Ground state of 21 particles with the Yukawa repulsion exp(−r)/r on an oblate spheroid

21 identical classical particles lie on the spheroid ρ² + (z/0.25)² = 1 (ρ is the distance from the z axis). Each of the 210 pairs adds v = exp(−r)/r, with r the straight-line distance. Enclose the lowest energy E₀ over all configurations.

Bounds, including the cost of any other n, are rounded outwards (lower ones down, upper ones up). Gaps come from the printed bounds.

The tangent in r² at r = 1.45 gives v ≥ 0.35994 − 0.094256r² (rounded outwards). All points lie in a ball of squared radius 1, so Σ_pairs r² ≤ 441, and E₀ ≥ 34.0. A regular 21-gon at ρ = 1 has the distances 0.298, 0.59, 0.868, 1.127, 1.36, 1.564, 1.732, 1.862, 1.95, 1.994. Unrounded, they give v = 2.490, 0.9408, 0.4839, 0.2877, 0.1886, 0.1339, 0.1021, 0.08347, 0.07298, 0.06824, so E₀ ≤ 101.9.

The best of 600 numerical descents (point group D3), with its particles grouped by place on the meridian, and with distances and energies from the unrounded positions:
particles | ρ | z | azimuths φ (°) | nearest r | Σv within
3 | 0.454 | 0.223 | 54 174 294 | 0.596 | 1.740
15 | 1 | −0.004 to 0.004 | 0 24 48 72 96 120 144 168 192 216 240 264 288 312 336 | 0.415 | 41.942
3 | 0.454 | −0.223 | 114 234 354 | 0.596 | 1.740
Pairs between rows add 18.031 (1 with 2), 6.075 (1 with 3), 18.031 (2 with 3). The total, verified and rounded up, gives E₀ ≤ 87.559.

Let K(x, x′) = Σ_m K_m(s, s′) cos m(φ − φ′), s being the place on the meridian. If each K_m is a positive semidefinite form in a few functions of s, then Σ_ij K, with i = j included, is a sum of squares. Subtracting it and sharing the one-body terms among the pairs gives E₀ ≥ 210 min [v − 2K(x, x′) + W(x) + W(x′)] with W = −K(x, x)/20. With functions adapted to the trial configuration above, a semidefinite program picks K at sampled positions, and the minimum is then bounded rigorously on small cells that cover all positions. Its dual, the relaxed optimum, is a pair distribution that no configuration need have. The table gives its (uncertified) particle count and mean z in zones cut midway between the rows above. Gaps are relative to 21a|v′(a)| = 47.3, with a = 0.415 the median nearest distance.
functions for m = 0, 1, … | relaxed optimum | lower bound | gap | seconds
4 1 1 1 1 | 0.9 at 0.24, 19.16 at ≈0, 0.94 at −0.24 | 70.8 | 35% | 7.6
4 3 3 1 1 1 1 | 1.69 at 0.23, 17.65 at ≈0, 1.66 at −0.23 | 80.95 | 14% | 7.4
7 5 5 3 3 1 1 1 1 1 | 2.52 at 0.23, 15.98 at ≈0, 2.5 at −0.23 | 86.13 | 3.0% | 7.1
10 8 7 6 5 5 3 3 2 1 1 1 1 1 | 2.91 at 0.22, 15.18 at ≈0, 2.91 at −0.22 | 87.496 | 0.13% | 18
13 11 10 9 8 7 7 6 5 4 3 3 3 2 1 1 1 1 1 | 2.95 at 0.22, 15.11 at ≈0, 2.94 at −0.22 | 87.531 | 0.059% | 29

A harmonic costs nothing on a thin ring where its own sum vanishes. On the trial's largest row, the unrounded angles give Σ_ij cos m(φ − φ′) = 0, 0, 5×10⁻⁷, 0, 0, 0.002, 0, 0, 0.004, 0, 0, 7×10⁻⁶, 0, 0 for m = 1 to 14. Most of the best kernel's gap of 0.028 is lost in passing from sampled positions to whole cells.

The number n of particles with |z| < 0.25 cos(9π/32) ≈ 0.159 is 15 in the trial and 15.11 in the best kernel's relaxed optimum. Once n is fixed, pairs with two, one or no particles there can have separate minima. For n = 15 a new kernel gives 105 × 0.413602 + 90 × 0.418941 + 15 × 0.426819 ≥ 87.535. One more kernel is made for n = 0 to 14 together and one for n = 16 to 21 together (107 s in all), and each n takes the best bound from any kernel, the earlier ones included:
n | E, at least
0 to 12 | 89.559
13 | 88.795
14 | 88.021
15 | 87.535
16 | 87.718
17 | 88.195
18 to 21 | 88.630
Every ground state thus has n = 15, and any other n costs at least 0.15 more. In all, 87.535 ≤ E₀ ≤ 87.559, a gap of 0.051% against the tangent's 113%.